Solvable potentials from below for a three-term power-law potential in three dimensions

(a) A particle in three dimensions has H = −∇² + V with V = 2r³ + 9r² − 4/r (ħ²/2m = 1). E₀ < E₁ < … are its levels with angular momentum ℓ = 1. Bound the first levels from below, each by its own solvable potential, and enclose the spacing E₁ − E₀.
(b) As in (a), with V = 4r³ + 9r² − 4/r.

Bounds are rounded outwards (lower ones down, upper ones up). Percentages and bounds on E₁ − E₀ come from the rounded numbers as printed.

(a) Writing ψ = rYf(r), with Y a spherical harmonic, makes f a radial function in 5 dimensions, with ∇²f = f″ + 4f′/r and weight r⁴.

By the min–max principle, V ≥ V₀ + C everywhere puts each level at least C above the matching level of V₀. The best V₀ can differ for each n.

Level n = 0. The isotonic potential V₀ = 8281r²/625 − 8339/(10000r²) has levels eₙ = (91/25)(4n + 219/50). Since
  r²(V − V₀ + 11/2) = 2r⁵ − 2656r⁴/625 + 11r²/2 − 4r + 8339/10000 = (r − 1/2)²[2r(r − 1)² + (1094/625)(r − 11/8)² + 8r/125 + 69/20000] + r/5000 + 57/10000 ≥ 0
min–max gives E₀ ≥ 19929/1250 − 11/2 = 6527/625.

Level n = 1. The Coulomb potential V₀ = −20/r has levels eₙ = −100/(n + 2)². Since
  r(V − V₀ − 26) = 2r⁴ + 9r³ − 26r + 16 = r(r − 1)²(2r + 13) + 24(r − 13/16)² + 5/32 ≥ 0
min–max gives E₁ ≥ −100/9 + 26 = 134/9.

Level n = 2. The Coulomb potential V₀ = −32/r has levels eₙ = −256/(n + 2)². Since
  r(V − V₀ − 155/4) = 2r⁴ + 9r³ − 155r/4 + 28 = r(r − 1)²(2r + 13) + 24(r − 69/64)² + 53/512 ≥ 0
min–max gives E₂ ≥ −16 + 155/4 = 91/4.

Upper bounds. The eigenvalues of H on any two-dimensional subspace, its Ritz values, lie above E₀ and E₁ in turn. Take φ = r² e^(−6r) and the orthogonal χ = (r − 3/4)φ. Matrix elements are taken as (g, Hh) = ∫(g′h′ + Vgh). Averaging over the normalized φ², ⟨rⁿ⁺¹⟩/⟨rⁿ⟩ = (n + 9)/12, so ⟨1/r²⟩ = 18/7, ⟨1/r⟩ = 3/2, ⟨r⟩ = 3/4, ⟨r²⟩ = 5/8, ⟨r³⟩ = 55/96, ⟨r⁴⟩ = 55/96 and ⟨r⁵⟩ = 715/1152. Then
  (φ, Hφ) = ⟨2r³ + 9r² + 36 − 28/r + 4/r²⟩ = 55/48 + 45/8 + 36 − 42 + 72/7 = 3715/336
  (φ, Hχ) = ⟨2r⁴ + 15r³/2 − 27r²/4 + 36r − 61 + 27/r − 3/r²⟩ = 55/48 + 275/64 − 135/32 + 27 − 61 + 81/2 − 54/7 = 13/1344
  (χ, Hχ) = ⟨2r⁵ + 6r⁴ − 99r³/8 + 657r²/16 − 94r + 321/4 − 99/(4r) + 9/(4r²)⟩ = 715/576 + 55/16 − 1815/256 + 3285/128 − 141/2 + 321/4 − 297/8 + 81/14 = 26833/16128
  ‖χ‖² = ⟨r² − 3r/2 + 9/16⟩ = 5/8 − 9/8 + 9/16 = 1/16
The Ritz values solve (E − 3715/336)(E − 26833/1008) = 169/112896, so E₀ ≤ 18989/1008 − √((1961/252)² + 169/112896) < 11.06 and E₁ ≤ 18989/1008 + √((1961/252)² + 169/112896) < 26.63.

So 10.44 ≤ E₀ ≤ 11.06 and 14.88 ≤ E₁ ≤ 26.63, which gives 3.82 ≤ E₁ − E₀ ≤ 16.19. Numerically (not certified) the levels are 10.682, 25.458 and 40.484, so the lower bounds 10.44, 14.88 and 22.75 miss by 1.6%, 72% and 120% of the first spacing.

(b) Level n = 0. The isotonic potential V₀ = 14641r²/900 − 11/(16r²) has levels eₙ = (121/30)(4n + 9/2). Since
  r²(V − V₀ + 53/8) = 4r⁵ − 6541r⁴/900 + 53r²/8 − 4r + 11/16 = (r − 1)²[(r − 2/5)²(4r + 76/35) + (961/560)(r − 69/155)²] + 161r⁴/3600 ≥ 0
min–max gives E₀ ≥ 363/20 − 53/8 = 461/40.

Level n = 1. The Coulomb potential V₀ = −20/r has levels eₙ = −100/(n + 2)². Since
  r(V − V₀ − 111/4) = 4r⁴ + 9r³ − 111r/4 + 16 = 4(r² + 9r/8 − 13/8)² + (127/16)(r − 105/127)² + 3/254 ≥ 0
min–max gives E₁ ≥ −100/9 + 111/4 = 599/36.

Level n = 2. The Coulomb potential V₀ = −32/r has levels eₙ = −256/(n + 2)². Since
  r(V − V₀ − 40) = 4r⁴ + 9r³ − 40r + 28 = (r − 1)²(4r² + 16r + 28) + r³ ≥ 0
min–max gives E₂ ≥ −16 + 40 = 24.

Upper bounds. Take φ = r² e^(−6r) and the orthogonal χ = (r − 3/4)φ. Averaging over the normalized φ², ⟨rⁿ⁺¹⟩/⟨rⁿ⟩ = (n + 9)/12, so ⟨1/r²⟩ = 18/7, ⟨1/r⟩ = 3/2, ⟨r⟩ = 3/4, ⟨r²⟩ = 5/8, ⟨r³⟩ = 55/96, ⟨r⁴⟩ = 55/96 and ⟨r⁵⟩ = 715/1152. Then
  (φ, Hφ) = ⟨4r³ + 9r² + 36 − 28/r + 4/r²⟩ = 55/24 + 45/8 + 36 − 42 + 72/7 = 1025/84
  (φ, Hχ) = ⟨4r⁴ + 6r³ − 27r²/4 + 36r − 61 + 27/r − 3/r²⟩ = 55/24 + 55/16 − 135/32 + 27 − 61 + 81/2 − 54/7 = 199/672
  (χ, Hχ) = ⟨4r⁵ + 3r⁴ − 45r³/4 + 657r²/16 − 94r + 321/4 − 99/(4r) + 9/(4r²)⟩ = 715/288 + 55/32 − 825/128 + 3285/128 − 141/2 + 321/4 − 297/8 + 81/14 = 3691/2016
  ‖χ‖² = ⟨r² − 3r/2 + 9/16⟩ = 5/8 − 9/8 + 9/16 = 1/16
The Ritz values solve (E − 1025/84)(E − 3691/126) = 39601/28224, so E₀ ≤ 10457/504 − √((4307/504)² + 39601/28224) < 12.13 and E₁ ≤ 10457/504 + √((4307/504)² + 39601/28224) < 29.38.

So 11.52 ≤ E₀ ≤ 12.13 and 16.63 ≤ E₁ ≤ 29.38, which gives 4.50 ≤ E₁ − E₀ ≤ 17.86. Numerically (not certified) the levels are 11.715, 28.159 and 45.161, so the lower bounds 11.52, 16.63 and 24.00 miss by 1.2%, 70% and 129% of the first spacing.